The saturation field of the spin-1 Heisenberg period-three chain with single-ion anisotropy

Each cell n ∈ ℤ has spins aₙ, bₙ and cₙ of length 1 (ħ = 1), and

H = H₀ − h Sᶻ_total, with H₀ = Σₙ [aₙ·bₙ − bₙ·cₙ + 0.5 cₙ·aₙ₊₁ − (aᶻₙ)² − (bᶻₙ)² − (cᶻₙ)²].

Bracket h_sat, the least h at which the polarized state is a ground state.

Bounds and percentage ranges are rounded outwards (lower ends down, upper ends up), but values after ≈ are rounded to the nearest. Excesses come from the printed numbers.

The polarized state has ⟨H₀⟩ = 1 − 4 × 1 + 0.5 × 1 = −2.5 per cell. A magnon (one spin lowered by a step) of momentum k costs an eigenvalue of h + T, where the Hermitian matrix T has

T_aa = −0.5, T_bb = 1, T_cc = 1.5, T_ab = 1, T_ac = 0.5 e^(−ik), T_bc = −1.

With u = cos k, det(h + T) = h³ + 2h² − 2h − u − 2. This is (h + 1)(h² + h − 3) at k = 0 and (h − 1)(h² + 3h + 1) at k = π. Over all k, the largest root in h occurs at k = 0. Below it a magnon lowers the energy, so h_sat ≥ h₁ = (−1 + √13)/2 ≈ 1.30278.

For each spin let ν = s − Sᶻ and β = S⁺/√(2s). Then, summing the quadratic form over sites, H = const + β†(h + T)β + V, with

V = Σₙ [ν(aₙ)ν(bₙ) − ν(bₙ)ν(cₙ) + 0.5 ν(cₙ)ν(aₙ₊₁) + (h − 2.5) ν(aₙ)(ν(aₙ) − 1)/2 + (h − 1) ν(bₙ)(ν(bₙ) − 1)/2 + (h − 0.5) ν(cₙ)(ν(cₙ) − 1)/2].

Magnons attract through ν(bₙ)ν(cₙ) and ν(aₙ)(ν(aₙ) − 1), so h₁ might not suffice.

N magnons that change H₀ by E prove h_sat ≥ −E/N. A site named twice is lowered twice. On Bloch sums of the magnon pairs a₁a₁, a₁b₁, b₁b₁ and c₁a₂ with momentum 0, H₀ changes by [[−3, 1, 0, 0.5], [1, 1.5, 1, 0], [0, 1, 0, 0], [0.5, 0, 0, 1.5]], with lowest level at most −3.2760, so h_sat ≥ 1.6380, above h₁. Each row below limits the span from the first magnon to the last, in sites ordered a₁, b₁, c₁, a₂, …, which cramps the larger N.

N | greatest span | states | momentum | mean span | h_sat ≥ | above h₁?
2 | 48 | 147 | 0 | 0.1 | 1.6562 | yes
3 | 24 | 972 | 0 | 11.2 | 1.5360 | yes
4 | 12 | 1290 | 0 | 6.9 | 1.6553 | yes
5 | 8 | 1134 | 0 | 6.1 | 1.5608 | yes
6 | 6 | 648 | 0 | 6.0 | 1.6001 | yes

The two magnons favour a₁a₁ (90%), a₁b₁ (5.5%) and c₁a₂ (1.5%), with the rest spread over other configurations.

From above, H is the sum of the translates of

K = a₁·b₁ − b₁·c₁ + (1/2) c₁·a₂ − (1/2) [(aᶻ₁)² + (aᶻ₂)²] − (bᶻ₁)² − (cᶻ₁)² − h[(1/2) (aᶻ₁ + aᶻ₂) + bᶻ₁ + cᶻ₁],

whose polarized state lies below all its states with 1, 2, 3 and 4 magnons beyond h ≈ 1.807, 2.2305, 1.583 and 1.658 respectively (no larger number needs more than the highest of these), so h_sat ≤ 2.231. Longer runs of sites, and added terms that cancel between translates, give these upper bounds:

best cluster tried of each length | equal shares | best terms added | excess over 1.6562 | time
a₁…a₂ | 2.231 | 1.668 | 0.71% | 0.09 s
c₁…a₃ | 2.739 | 1.6611 | 0.30% | 0.2 s
a₁…c₂ | 2.218 | 1.6596 | 0.21% | 1 s

So 1.6562 ≤ h_sat ≤ 1.6596, which exceeds h₁ by 27.1 to 27.4%. The lower bound comes from the row with N = 2 and greatest span 48, and the upper from the row a₁…c₂, by separate certificates that are not printed.

With coupling g on (aᶻₙ)² + (bᶻₙ)² + (cᶻₙ)², and 2, 3 and 4 magnons kept within spans of only 32, 16 and 10 sites, which can understate or hide their binding:

g | h₁ | reached at | from 2 to 4 magnons | best upper bound on a₁…c₂
−0.25 | (1 + 2√13)/4 ≈ 2.0528 | k = 0 | not needed | 2.0528
−0.5 | √13/2 ≈ 1.8028 | k = 0 | not needed | 1.8028
−1.5 | (−2 + √13)/2 ≈ 0.8028 | k = 0 | 1.6231 (N = 2) | 1.6240
−2 | (−3 + √13)/2 ≈ 0.3028 | k = 0 | 1.6022 (N = 2) | 1.6027